The Hartree–Fock weight in trans-crotonaldehyde, from energy moments

trans-Crotonaldehyde, C₄H₆O, has the SMILES C/C=C/C=O, whose order numbers its heavy atoms. Its heavy atoms are held planar, with these (x, y, z) in Å and their images under x → −x: C1 (0, −0.27, 1.75), C2 (0, 0.33, 0.38), C3 (0, −0.36, −0.78), C4 (0, 0.34, −2.07), O5 (0, −0.22, −3.16), H on C1 (−0.88, 0.06, 2.32), H on C1 (0, −1.36, 1.72). The other hydrogens lie on the outer bisectors, with C–H = 1.09 Å. π means odd in x. Ĥ is the Coulomb Hamiltonian of 6 π electrons (32 more are frozen) in 6 orbitals: π₁² π₂² π₃² of Hartree–Fock (RHF) in cc-pVDZ, and the 3 virtual π combinations closest to the STO-3G space. Its rounded integrals define a finite-basis problem, not the continuum one. Energies are in mEh, with totals counted from E(RHF) = −229.820 Eh. The Fock levels are π₁ −588 (48% on C1), π₂ −523 (51% on O5), π₃ −376 (43% on C3), π₄ 174 (36% on C2), π₅ 354 (34% each on C3 and C4) and π₆ 627 (48% each on C1 and H). Percentages are uncertified weights of orbitals on atoms (all H together) and, below, of vectors in excitations i → a of the RHF determinant (only the largest are listed).

ψ is the lowest of 175 ¹A′ states (in Cs), with energy E₀. Bound w = |⟨Φ|ψ⟩|², for the RHF determinant Φ, from its Lanczos coefficients a_k (diagonal) and b_k, which encode its energy moments, and a sharp floor under the second level. Bounds are rounded outwards. Widths are taken from the printed bounds; other table entries, intermediate steps and diagnostics use unrounded values.

As exceptions, (V/D)², the share of the variance and the share of the slack come from the printed numbers.

The second ¹A′ level (21% π₂ → π₄), rounded down, is β = 304. A verified Cholesky factorization of Ĥ − β plus a rank-one term proves that only ψ lies below it (this step needs the whole matrix, and is not timed below). So w is Φ's whole weight below 304. These are the heaviest excitations in ψ, each with the norm V and mean energy D of its part of ĤΦ, and the first-order weight (V/D)² (all uncertified):
excitation | coupling V | energy D | (V/D)² | weight in ψ
π₃² → π₄² | 79 | 662 | 0.014 | 0.016
π₂ π₃ → π₄ π₅ | 79 | 1039 | 0.0058 | 0.010
π₂² → π₄ π₅ | 84 | 1288 | 0.0043 | 0.0089
π₂² → π₄² | 84 | 997 | 0.0071 | 0.0088
π₃² → π₄ π₅ | 47 | 946 | 0.0025 | 0.0064

Their V² make up 52% of the variance, b₁² = 236.02². With a₁ = 0, Cantelli's inequality gives w ≥ 304²/(304² + 236.02²) ≈ 0.623. Next, a₂ = 1019.45, so the Ritz values are 509.725 ∓ √(509.725² + 236.02²) = −51.99 and 1071.44. As E₀ is below the first, averaging (Ĥ − 1071.44)² in Φ gives w ≤ (236.02² + 1071.44²)/1123.43² ≈ 0.954 (Gauss). For the other side, the pivots of the Lanczos matrix minus β start from d₁ = −304, with d₂ = 1019.45 − 304 + 236.02²/304 = 898.7. Closing the chain with a* = β + b₂²/d₂ = 304 + 474.79²/898.7 = 554.8 makes β an eigenvalue, with the levels −75.5, 304 and 1345.8 (Gauss–Radau) and the lowest eigenvector (1, −0.3201, 0.2411). No spectrum with these moments has less weight below β (Chebyshev–Markov–Stieltjes), so w ≥ 1/(1 + 0.3201² + 0.2411²) ≈ 0.861.

Repeating this for 8 steps (0.4 ms to find a_k and b_k), the lowest levels also enclose E₀ (Lehmann, Ritz). The last column uses the uncertified w = 0.92505:
k | a_k | b_k | d_k | a* | E₀ ≥ | E₀ ≤ | w ≥ | w ≤ | width/(1 − w)
1 | 0 | 236 | −304 | 121 | −183.3 | 0 | 0.623 | 1 | 5.0
2 | 1019 | 475 | 899 | 555 | −75.6 | −51.9 | 0.861 | 0.954 | 1.2
3 | 1522 | 661 | 967 | 755 | −64.1 | −59.4 | 0.910 | 0.936 | 0.35
4 | 1882 | 854 | 1126 | 951 | −62.1 | −60.9 | 0.9220 | 0.9297 | 0.10
5 | 1726 | 925 | 774 | 1409 | −61.76 | −61.39 | 0.9239 | 0.9270 | 0.041
6 | 2237 | 745 | 828 | 975 | −61.661 | −61.573 | 0.92478 | 0.92566 | 0.012
7 | 1686 | 895 | 711 | 1430 | −61.644 | −61.617 | 0.92495 | 0.92526 | 0.0041
8 | 2199 | 851 | 769 | 1247 | −61.6385 | −61.6314 | 0.925011 | 0.925104 | 0.0012

At k = 3, 58% of the slack is in the lower bound, whose spectrum puts 0.047 at 304. The true second level has 7.8×10⁻⁵, and the heaviest excited levels have 0.013 at 327 (73% π₃ → π₄), 0.018 at 589 (49% π₃² → π₄²) and 0.013 at 876 (38% π₂² → π₄²), uncertified. Lowering β to 121 or 11 would leave w ≥ 0.859 or 0.627. Knowing E₀ = −61.64 would give Eckart's w ≥ 304/365.64 ≈ 0.831, and Gordon's w ≤ 1/(1 + (61.64/236.02)²) ≈ 0.937, and then [0.913, 0.928] at k = 2, [0.9231, 0.9261] at k = 3 and [0.92465, 0.92531] at k = 4.

Varying C4–O5 (moving its two sides rigidly), with new orbitals each time:
C4–O5 | b₁ | a₂ | b₂ | β | w ≥ (Cantelli) | w at k = 2 | w later | heaviest excitation
1.10 Å | 237 | 1091 | 458 | 351 | 0.686 | [0.892, 0.959] | [0.9364, 0.9383] at k = 5 | 1.8% π₃² → π₄²
1.23 Å | 236 | 1019 | 475 | 304 | 0.623 | [0.861, 0.954] | [0.9239, 0.9270] at k = 5 | 1.6% π₃² → π₄²
1.40 Å | 232 | 969 | 504 | 230 | 0.495 | [0.800, 0.951] | [0.9022, 0.9047] at k = 6 | 2.1% π₃² → π₄²
1.50 Å | 226 | 973 | 513 | 200 | 0.438 | [0.775, 0.954] | [0.8913, 0.8952] at k = 6 | 2.7% π₃² → π₄²

So w falls at each step from 1.10 Å to 1.50 Å.